Borromean windows of AABB and its parts, in two-Yukawa wells

Particles move in the three-dimensional continuum at zero total momentum, with H = Σkᵢpᵢ² + gΣxᵢⱼ v(rᵢⱼ), p = −i∇ and v(r) = 2.5 exp(−2r)/r − exp(−r)/r. Here k = ħ²/2m is 1 for A and 1 for B, and x is 1 for AA, 1 for AB and 0 for BB. Like particles are bosons. For AAB, ABB and AABB, numbered as written, bound the critical g above which H has negative spectrum. Which can be bound while none of their parts is?

Bounds are rounded outwards (lower ones down, upper ones up), which can only narrow a proved window. The table's ratios come from the printed bounds, and are also rounded outwards.

Counting nodes at zero energy shows that p² + gv first binds at g₀ ∈ [7.5426, 7.5427]. So a pair binds at g₀(kᵢ + kⱼ)/x, which is in [15.085, 15.086] for AA and [15.085, 15.086] for AB.
If the kinetic energy T is at least Σaᵢⱼpᵢⱼ², with each pᵢⱼ conjugate to rᵢⱼ, then H ≥ 0 for g ≤ g₀ min(a/x). The naive shares (kᵢ + kⱼ)/(number of bodies − 1) drop each pair's overall motion, and Hall and Post's (kᵢ + kⱼ)(mᵢ + mⱼ)/Σm do not. Better still, take a simplex with squared edges Dᵢⱼ, put (Dⱼₗ − Dᵢₗ)/2Dᵢⱼ of each spectator's pₗ into pᵢⱼ, match T whenever pᵢ = −pⱼ and the rest vanish, and tune D until a is nearly proportional to x. Shares and their equations are exact rationals, used unrounded, and decimals of a/x are rounded down. In the other direction, a trial state has negative energy above g = ⟨T⟩/⟨−Σxv⟩.

AAB. For AA and AB, the naive a/x = (1, 1) gives 7.542, and Hall and Post's (4/3, 4/3) gives 10.056. Edges D₁₂ = 1 and D₁₃ = 1 give p₁₂ = (p₁ − p₂)/2 and p₁₃ = (p₁ − p₃)/2. Matching needs
a₁₂ + (1/2) a₁₃ = 2
(1/4) a₁₂ + (5/4) a₁₃ = 2
so T = (4/3) p₁₂² + (4/3) (p₁₃² + p₂₃²). Now a/x ≥ (4/3, 4/3), and nothing binds up to 10.056.

ABB. For AB, the naive a/x = 1 gives 7.542, and Hall and Post's 4/3 gives 10.056. Edges D₁₂ = 26 and D₂₃ = 38 give p₁₂ = (p₁ − p₂)/2 + (3/13)p₃ and p₂₃ = (p₂ − p₃)/2. Matching needs
(725/676) a₁₂ + (1/4) a₂₃ = 2
(361/338) a₁₂ + a₂₃ = 2
so T = (676/363) (p₁₂² + p₁₃²) + (4/363) p₂₃². Now a/x ≥ 1.862, and nothing binds up to 14.044.

AABB. For AA and AB, the naive a/x = (2/3, 2/3) gives 5.028, and Hall and Post's (1, 1) gives 7.542. Edges D₁₂ = 63, D₁₃ = 75 and D₃₄ = 98 give p₁₂ = (p₁ − p₂)/2, p₁₃ = (p₁ − p₃)/2 + (2/25)p₂ + (23/150)p₄ and p₃₄ = (p₃ − p₄)/2. Matching needs
a₁₂ + 0.7056 a₁₃ = 2
(1/4) a₁₂ + 1.4620 a₁₃ + (1/4) a₃₄ ≈ 2
1.7074 a₁₃ + a₃₄ ≈ 2
so T ≈ 1.178 p₁₂² + 1.165 (p₁₃² + p₁₄² + p₂₃² + p₂₄²) + 0.01170 p₃₄². Now a/x ≥ (1.178, 1.164), and nothing binds up to 8.779.

Sums of correlated Gaussians (their number and time in brackets) give upper bounds. The last column is the critical g relative to the g at which one of the cluster's pairs first binds, so it is at most 1.
cluster | critical g ≥ | ≤, small basis | ≤, large basis | ratio
AAB | 10.056 | 12.562 (8, 0.2 s) | 12.264 (32, 1.3 s) | [0.666, 0.813]
ABB | 14.044 | 15.279 (8, 0.1 s) | 14.996 (32, 0.9 s) | [0.930, 0.995]
AABB | 8.779 | 11.430 (10, 0.5 s) | 11.255 (48, 14 s) | [0.581, 0.747]
AAB is bound with no bound part for 12.264 < g ≤ 15.085. ABB is bound with no bound part for 14.996 < g ≤ 15.085. AABB has negative spectrum before any pair does, but AAB is only excluded up to 10.056, so which of them binds first is undecided.